A Delsarte–Yudin test of the axes through an eigenspace embedding of the locally Petersen Hall graph as a ground state of exp(−4r²) on ℝP²⁵

N = 65 undirected axes in ℝ²⁶ act as classical particles. Two at an angle θ have the distance r = sin θ. The energy E sums exp(−4r²) over all 2080 pairs, and E₀ is its minimum. The candidate is the axes through the vertices of the locally Petersen Hall graph, which is distance-regular with intersection array {10, 6, 4; 1, 2, 5}, projected on the eigenspace 0 of its adjacency matrix and normalized.

Bounds are rounded outwards (lower ones down, upper ones up). Unlike other decimals, differences from a bound (also as percentages) use its printed value.

A vertex has 10, 30, 24 others at graph distances 1, 2, 3. The eigenvalue equation for the inner products t_i at distance i reads 10t₁ = 0, 1 + 3t₁ + 6t₂ = 0, 2t₁ + 4t₂ + 4t₃ = 0, so they are 0, −1/6, 1/6. Their squares sum to 5/2 over all vertices, which confirms the dimension 65/(5/2) = 26. For axes these inner products are squared.

With t = cos²θ, a pair has f(t) = exp(4t − 4). The zonal polynomials of ℝP²⁵ are P₁ = (26t − 1)/25, P₂ = (280t² − 56t + 1)/225, P₃ = (2176t³ − 960t² + 90t − 1)/1305, … Decimals are calculated from unrounded values, and then rounded.
t | partners n | f | P₁ | P₂ | P₃
0 | 10 | 0.018315639 | −1/25 | 1/225 | −1/1305
1/36 | 54 | 0.020468076 | −1/90 | −11/7290 | 235/380538
So E/N = ½ Σ n f = 0.6442162. The candidate's structure factors S_k = 1 + Σ n P_k are S₁ = 0, S₂ = 26/27, S₃ = 7228/7047, so it's a 1-design. Any configuration's S_k are sums of squares, and for h = Σ c_k P_k,
2E/N = 65c₀ − h(1) + Σ n (f − h) + Σ_(k≥1) c_k S_k.
A bound needs h ≤ f and c₁, c₂, … ≥ 0.

Interpolating f at its own 0, 1/36, 1/36 gives Newton coefficients 0.018315639, 0.077487726, 0.15784478, and h = 0.021777758 + 0.10064625 P₁ + 0.12683955 P₂. It proves E₀/N ≥ 0.58314, and misses the candidate by (c₂S₂)/2 ≈ 0.0611.

With S₁ = 0 the 64 partners have the mean t = 3/128, so Jensen's inequality suggests a tangent nearby. At t = 1/43, f = 0.02010118 and f′ = 0.080404721, so the tangent is h = 0.021323792 + 0.077312232 P₁. The slack f − h = (t − 1/43)² f⁽²⁾(ξ)/2 is nonnegative, like every derivative of f. Hence E₀/N ≥ (65c₀ − h(1))/2 ≈ (65 × 0.021323792 − 0.098636024)/2, and
0.643705 ≤ E₀/N ≤ 0.644217.

These bounds differ by 0.000512, which is 0.90% of the 0.0569 saved over random positions. Of the slack, 82.5% comes from t = 0 and 17.5% from t = 1/36. The candidate is not a ground state: numerical descent reaches a verified E/N ≤ 0.644034, which is below the candidate's E/N by 0.000182, or 36% of the gap. So 0.643705 ≤ E₀/N ≤ 0.644034.